Proving Temple's hypothesis for ¹A₁, ³A₁ and ³E in LiH₄⁵⁺ (centred tetrahedron, R = 2.5 bohr)

Two electrons move in the continuum around fixed nuclei: Li, H(2), H(3) and H(4) form a regular tetrahedron, at a distance R from H(1) at its centre, where R = 2.5. In atomic units Ĥ = h₁ + h₂ + 1/r₁₂, with h = −∇²/2 − 1/r_H(1) − 3/r_Li − 1/r_H(2) − 1/r_H(3) − 1/r_H(4). Energies omit the nuclear repulsion, 3·1/2.5 + 3/2.5 + 3·1/4.0825 + 3·3/4.0825 ≈ 5.339. The point group is C3v, with H(1) at (0, 0, 0.71), Li at (0, 0, −1.79) and H(2) at (2.36, 0, 1.55) and the others placed by symmetry. In each of the sectors ¹A₁ (totally symmetric), ³A₁ and ³E (transforming like x), the levels are E₀ ≤ E₁ ≤ …, with each multiplet counted once. How much repulsion must a bound on E₁ keep for Temple's inequality to bound E₀?

Bounds are rounded outwards (lower ones and ρ down, upper ones up). Gaps and widths come from the printed numbers, and the gaps are rounded up.

For a normalized ψ of K symmetrized correlated Gaussians, λ = ⟨Ĥ⟩ is an upper bound and r = (Ĥ − λ)ψ is the residual. If λ < ρ ≤ E₁, then (Ĥ − E₀)(Ĥ − ρ) ≥ 0, which gives Temple's E₀ ≥ λ − ‖r‖²/(ρ − λ). Even with half its kinetic energy, h is certified to stay above −12.8. So with T the electrons' kinetic energy and any s > 0, Ĥ + c ≥ (T + s)/2 for c = 25.6 + s/2. Dividing the product by Ĥ + c discounts the residual's short wavelengths, and gives the weighted bound E₀ ≥ λ − μ(ρ + c)/(ρ − λ) for a certified μ ≥ 2⟨r|(T + s)⁻¹|r⟩. Both norms are rounded up far enough to cover the rounding of λ.

The states of h below −1.1 are counted by the eigenvalues above 1 of its Birman–Schwinger kernel. Expanding that in 1925 Sturmians, with a bound on the rest, shows that eigenvalue number 26 is at most 0.993, so there are only 25: 10×a₁ + 7×e + a₂. Gaussian orbitals |i⟩ approximate those, and 5×a₁ + 3×e more, marked °, allow for correlation. Bounds on their residuals prove h ≥ Σ eᵢ|i⟩⟨i| − 1.1(1 − P), where P projects on all 36. These are the main ones used below, with their radius about the centre of charge, their mean inverse distance from each kind of centre (which shows where they sit) and their e:

orbital | √⟨r²⟩ | ⟨1/r_H(1)⟩ | ⟨1/r_Li⟩ | ⟨1/r_H(2)⟩ | e
1a₁ | 1.86 | 0.40 | 3.00 | 0.25 | −5.650
2a₁ | 1.45 | 1.07 | 0.51 | 0.38 | −2.906
1e | 2.25 | 0.46 | 0.60 | 0.33 | −2.310
3a₁ | 2.19 | 0.59 | 0.59 | 0.40 | −2.230
2e | 2.7 | 0.42 | 0.46 | 0.46 | −2.078
4a₁ | 2.9 | 0.37 | 0.72 | 0.24 | −2.051
5a₁ | 2.8 | 0.66 | 0.43 | 0.42 | −1.913
3e | 2.8 | 0.43 | 0.36 | 0.36 | −1.661
6a₁ | 3.1 | 0.44 | 0.37 | 0.35 | −1.522
4e | 3.1 | 0.39 | 0.41 | 0.33 | −1.488
7a₁ | 3.4 | 0.37 | 0.39 | 0.33 | −1.386
5e | 3.7 | 0.33 | 0.34 | 0.26 | −1.378
7e | 4.3 | 0.30 | 0.32 | 0.25 | −1.193
9e° | 3.0 | 0.45 | 0.72 | 0.37 | −0.685
13a₁° | 2.8 | 0.45 | 1.64 | 0.26 | −0.678

Without repulsion a configuration has its bare energy, the sum of its e. A state with an electron outside P is only known to lie above −5.650 − 1.1 = −6.750, a ceiling on every bound from these orbitals. Bazley's projection restores part of the repulsion: by Cauchy–Schwarz, 1/r₁₂ is at least the operator that is (Q r₁₂ Q)⁻¹ on a set Q of configurations and 0 elsewhere, so that replacement lowers every level. A bound is set either by an eigenvalue of the matrix inside Q or by something left outside. Q starts from the lowest two configurations. Each later step adds the lowest one outside if that holds the bound down, and otherwise the one that gains most at that step. The first few give a certificate: with their bare energies D on a diagonal and a rounded matrix M ≥ Q r₁₂ Q, completing squares in D + M⁻¹ − x leaves as many negative ones as there are eigenvalues below x. That is done with the exact M⁻¹ and shown rounded, without terms under 0.0005, and rounding M and x can leave it a little below the table's row for the same configurations. The conclusions use each table's last row, and not these short certificates. Each table also shows how far below λ the two bounds on E₀ fall with that ρ, rounded up.

¹A₁ has 15·16/2 (a₁⊗a₁) + 10·11/2 (e⊗e) + 1·2/2 (a₂⊗a₂) = 176 configurations. With K = 128 (97 s), λ = −9.5601219, ‖r‖² = 0.343, s = 5, c = 28.1 and μ = 1.50×10⁻⁶.

added to Q | its bare energy | ρ set by | ρ | ρ − λ | Temple gap | weighted gap
nothing |  | 1a₁ 2a₁ | −8.556 | 1.0041219 | 0.342 | 0.0000292
(1a₁)² | −5.650 − 5.650 = −11.300 | 1a₁ 2a₁ | −8.556 | 1.0041219 | 0.342 | 0.0000292
1a₁ 2a₁ | −5.650 − 2.906 = −8.556 | Q's matrix | −8.138 | 1.4221219 | 0.242 | 0.0000211
1a₁ 3a₁ | −5.650 − 2.230 = −7.880 | Q's matrix | −8.122 | 1.4381219 | 0.239 | 0.0000209
1a₁ 7a₁ | −5.650 − 1.386 = −7.036 | Q's matrix | −8.120 | 1.4401219 | 0.239 | 0.0000209
1a₁ 13a₁° | −5.650 − 0.678 = −6.328 | Q's matrix | −8.116 | 1.4441219 | 0.238 | 0.0000208
2a₁ 4a₁ | −2.906 − 2.051 = −4.957 | Q's matrix | −8.115 | 1.4451219 | 0.238 | 0.0000208
all 176 |  | Q's matrix | −8.106 | 1.4541219 | 0.236 | 0.0000207

Dropping the repulsion already gives ρ > λ. For the first three, with x = −8.123:

rows of M | rows of M⁻¹, to four decimals | diagonal of D + M⁻¹ − x
0.730  −0.104  −0.104 | 1.3926  0.0835  0.0760 | −1.7844
−0.104  2.417  −0.749 | 0.0835  0.4572  0.1288 | 0.0242
−0.104  −0.749  2.727 | 0.0760  0.1288  0.4050 | 0.6480

The quadratic form is about −1.784(v₁ − 0.047v₂ − 0.043v₃)² + 0.651(v₃ + 0.203v₂)² + 0.0012v₂². Outside Q nothing is below 1a₁ 4a₁ at −7.701, so E₁ ≥ −8.123, against the table's −8.122.

³A₁ has 15·14/2 (a₁⊗a₁) + 10·9/2 (e⊗e) = 150 configurations. With K = 128 (83 s), λ = −8.104474, ‖r‖² = 0.465, s = 10, c = 30.6 and μ = 1.59×10⁻⁵.

added to Q | its bare energy | ρ set by | ρ | ρ − λ | Temple gap | weighted gap
nothing |  | 1a₁ 3a₁ | −7.880 | 0.224474 | 2.08 | 0.001610
1a₁ 2a₁ | −5.650 − 2.906 = −8.556 | 1a₁ 3a₁ | −7.880 | 0.224474 | 2.08 | 0.001610
1a₁ 3a₁ | −5.650 − 2.230 = −7.880 | 1a₁ 4a₁ | −7.701 | 0.403474 | 1.16 | 0.000903
1a₁ 4a₁ | −5.650 − 2.051 = −7.701 | 1a₁ 5a₁ | −7.563 | 0.541474 | 0.859 | 0.000677
1a₁ 5a₁ | −5.650 − 1.913 = −7.563 | Q's matrix | −7.480 | 0.624474 | 0.745 | 0.000589
1a₁ 6a₁ | −5.650 − 1.522 = −7.172 | Q's matrix | −7.470 | 0.634474 | 0.733 | 0.000580
1a₁ 7a₁ | −5.650 − 1.386 = −7.036 | Q's matrix | −7.466 | 0.638474 | 0.729 | 0.000577
all 150 |  | Q's matrix | −7.450 | 0.654474 | 0.711 | 0.000563

Dropping the repulsion already gives ρ > λ. For the first three, with x = −7.475:

rows of M | rows of M⁻¹, to four decimals | diagonal of D + M⁻¹ − x
2.45  −0.71  0.09 | 0.4410  0.1117  −0.0130 | −0.6400
−0.71  2.79  −0.11 | 0.1117  0.3875  0.0154 | −0.0175
0.09  −0.11  2.11 | −0.0130  0.0154  0.4753 | 0.2493

The quadratic form is about −0.640(v₁ − 0.175v₂ + 0.020v₃)² + 0.250(v₃ + 0.053v₂)² + 0.0013v₂². Outside Q nothing is below 1a₁ 5a₁ at −7.563, so E₁ ≥ −7.563.

³E has 15·10 (a₁⊗e) + 10·9/2 (e⊗e) + 10·1 (e⊗a₂) = 205 configurations. With K = 128 (85 s), λ = −7.54148, ‖r‖² = 0.576, s = 10, c = 30.6 and μ = 2.96×10⁻⁵.

added to Q | its bare energy | ρ set by | ρ | ρ − λ | Temple gap | weighted gap
nothing |  | 1a₁ 2e | −7.728 | −0.18652 | no bound | no bound
1a₁ 1e | −5.650 − 2.310 = −7.960 | Q's matrix | −7.525 | 0.01648 | 35.0 | 0.04145
1a₁ 2e | −5.650 − 2.078 = −7.728 | 1a₁ 3e | −7.311 | 0.23048 | 2.50 | 0.00300
1a₁ 3e | −5.650 − 1.661 = −7.311 | Q's matrix | −7.277 | 0.26448 | 2.18 | 0.00262
1a₁ 7e | −5.650 − 1.193 = −6.843 | Q's matrix | −7.271 | 0.27048 | 2.13 | 0.00256
1a₁ 5e | −5.650 − 1.378 = −7.028 | Q's matrix | −7.266 | 0.27548 | 2.10 | 0.00251
1a₁ 9e° | −5.650 − 0.685 = −6.335 | Q's matrix | −7.263 | 0.27848 | 2.07 | 0.00249
all 205 |  | Q's matrix | −7.240 | 0.30148 | 1.92 | 0.00230

In this order it takes one configuration to lift ρ above λ. For the first three, with x = −7.281:

rows of M | rows of M⁻¹, to four decimals | diagonal of D + M⁻¹ − x
2.31  −0.90  −0.05 | 0.4883  0.1408  0.0240 | −0.1907
−0.90  3.19  −0.40 | 0.1408  0.3588  0.0448 | −0.0882
−0.05  −0.40  3.36 | 0.0240  0.0448  0.3033 | 0.2733

The quadratic form is about 0.273(v₃ + 0.088v₁ + 0.164v₂)² − 0.193(v₁ − 0.710v₂)² + 0.0015v₂². Outside Q nothing is below 1a₁ 4e at −7.138, so E₁ ≥ −7.281, against the table's −7.277.

Below, E₀ is enclosed by λ and the smallest gap. Separate Ritz calculations bound E₁ from above. The width of E₀'s enclosure is given relative to the ionization energy (the ion's ground energy, from a separate trial function, less this level's upper bound: −5.638 + 9.560 = 3.922 for ¹A₁, −5.638 + 8.104 = 2.466 for ³A₁, −5.638 + 7.541 = 1.903 for ³E).

sector | leading configurations of E₀ → E₁ (uncertified) | E₀ | width | E₁ | E₁ − E₀
¹A₁ | (1a₁)² (96%) → 1a₁ 2a₁ (92%) | [−9.5601426, −9.5601219] | 0.00053% | [−8.106, −8.082] | [1.454, 1.479]
³A₁ | 1a₁ 2a₁ (95%) → 1a₁ 3a₁ (75%) | [−8.105037, −8.104474] | 0.023% | [−7.45, −7.426] | [0.654, 0.680]
³E | 1a₁ 1e (63%) → 1a₁ 2e (55%) | [−7.54378, −7.54148] | 0.12% | [−7.24, −7.211] | [0.301, 0.333]

The second Ritz value of ψ's Gaussians, −8.064 in ¹A₁, −7.415 in ³A₁ and −7.208 in ³E, is above E₁ and would be a false ρ. The lowest triplet is ³A₁, as the same methods give ³E ≥ −7.54378 and at least −6.750 in every other sector.